16 repelling beads joined by 15 springs into a star with arms of 2, 2, 2, 3, 3 and 3 springs

Classical beads a to p move in a plane. Each of the springs ab, bc, cd, de, dg, di, dk, dn, ef, gh, ij, kl, lm, no, op has the energy r²/2, and each of the 120 pairs of beads adds 1/r, r being their distance. Springs can cross. Enclose the lowest energy E₀.

Bounds are rounded outwards (lower ones down, upper ones up), the best c down, and energies in other dimensions up. Unless stated otherwise, gaps come from the printed bounds.

For any w > 0, 1/r ≥ m(w) − wr²/2 with m = (3/2)w^(1/3), and equality at w = 1/r³. Giving each pair a weight w leaves Σ m(w) plus a quadratic form in the positions, with the matrix Ω = L − L(w), where L is the springs' graph Laplacian and L(w) that of the weights. So Ω ⪰ 0 proves E₀ ≥ Σ m(w).

Equal weights. The degrees are 1, 2, 2, 6, 2, 1, 2, 1, 2, 1, 2, 2, 1, 2, 2, 1, and det(λ − L) = λ(λ² − 3λ + 1)²(λ³ − 5λ² + 6λ − 1)²(λ⁵ − 14λ⁴ + 64λ³ − 120λ² + 87λ − 16). Its lowest nonzero root, 0.19806, must cover the eigenvalue 16w of L(w), so w = 0.01237 (rounded down) and E₀ ≥ 41.62.

Paths. There are 15, 24, 33, 30, 15, 3 pairs at graph distances D = 1, 2, 3, 4, 5, 6. Try w = c/D³. By Cauchy–Schwarz a pair's r² is at most D times the sum of r² along a shortest path, so it loads each spring there by c/D², shared equally among such paths. The loads, divided by c, are
cd dk dn: 1 + 6/4 + 11/9 + 12/16 + 7/25 + 2/36 = 4.8078
de dg di: 1 + 6/4 + 10/9 + 8/16 + 3/25 = 4.2311
bc kl no: 1 + 2/4 + 6/9 + 10/16 + 7/25 + 2/36 = 3.1272
ef gh ij: 1 + 1/4 + 5/9 + 5/16 + 3/25 = 2.2381
ab lm op: 1 + 1/4 + 1/9 + 5/16 + 5/25 + 2/36 = 1.9292
Loads up to 1 keep Ω ⪰ 0, so c ≈ 0.2080. The unrounded c gives m ≈ 0.8887, 0.4444, 0.2962, 0.2222, 0.1777, 0.1481 and E₀ ≥ 43.54. Testing Ω directly allows c = 0.3259, for 50.58.

Free weights. E is convex in the Gram matrix of the beads, so its minimum in 15 dimensions is easy to find, and its unrounded distances give the best w, here rounded down.
pairs | D | r | w | m | r in 2D
ab lm op | 1 | 1.198 | 0.581 | 1.2517 | 1.21
bc kl no | 1 | 1.490 | 0.302 | 1.0064 | 1.54
cd dk dn | 1 | 1.899 | 0.145 | 0.7880 | 2.03
de dg di | 1 | 1.727 | 0.194 | 0.8683 | 1.65
ef gh ij | 1 | 1.265 | 0.494 | 1.1858 | 1.28
ac km np | 2 | 2.688 | 0.0514 | 0.5577 | 2.75
bd dl do | 2 | 3.389 | 0.0256 | 0.4421 | 3.57
ce cg ci ek en gk gn ik in | 2 | 2.795 | 0.0457 | 0.5363 | 1.87–3.68
ck cn kn | 2 | 3.015 | 0.0364 | 0.4971 | 3.51
df dh dj | 2 | 2.992 | 0.0373 | 0.5012 | 2.94
eg ei gi | 2 | 2.646 | 0.0539 | 0.5666 | 2.86
ad dm dp | 3 | 4.587 | 0.0103 | 0.3264 | 4.78
be bg bi el eo gl go il io | 3 | 4.076 | 0.0147 | 0.3674 | 3.09–5.22
bk bn cl co ko ln | 3 | 4.301 | 0.0125 | 0.3481 | 4.90
cf ch cj fk fn hk hn jk jn | 3 | 3.835 | 0.0177 | 0.3909 | 2.60–4.96
eh ej fg fi gj hi | 3 | 3.699 | 0.0197 | 0.4051 | 4.03
ae ag ai em ep gm gp im ip | 4 | 5.187 | 0.00716 | 0.2891 | 4.20–6.43
ak an cm cp kp mn | 4 | 5.413 | 0.0063 | 0.2770 | 6.05
bf bh bj fl fo hl ho jl jo | 4 | 4.920 | 0.00839 | 0.3048 | 3.30–6.50
bl bo lo | 4 | 5.399 | 0.00635 | 0.2778 | 6.18
fh fj hj | 4 | 4.566 | 0.0105 | 0.3285 | 5.09
af ah aj fm fp hm hp jm jp | 5 | 5.919 | 0.00482 | 0.2534 | 4.17–7.71
al ao bm bp lp mo | 5 | 6.400 | 0.00381 | 0.2343 | 7.25
am ap mp | 6 | 7.321 | 0.00254 | 0.2047 | 8.27
Ω has the diagonal 0.296, 0.977, 1.201, 4.763, 0.962, 0.316, 0.962, 0.316, 0.962, 0.316, 1.201, 0.977, 0.296, 1.201, 0.977, 0.296, and exact elimination finds only the positive pivots 0.296, 0.384, 0.174, 1.15, 0.764, 0.002, 0.732, 0.001, 0.688, 0.001, 0.670, 0.468, 0.0009, 0.176, 0.01. So E₀ ≥ 53.27. Weights of 14 digits (0.03 s) give 53.30, and with the best of 150 descents in 2D,
53.30 ≤ E₀ ≤ 55.46.

Relative to the upper bound, the gap is 25% with equal weights, 21% with paths, 8.8% with the best c and 3.9% with free weights. The relaxed optimum spans 5 dimensions (numerically), with Σx² = 45.9, 45.9, 23.0, 13.9, 13.9 along its principal axes. The trial has Σx² = 76.5, 76.5. Of the gap, from unrounded values, 0.3% is the quadratic form Ω, and the tangents lose 99.7%, led by the rows of ce (28.3%), cf (18.8%) and bf (16.0%). The best energies found in 1D (80.70) and in 3D (53.87) obey the same bound.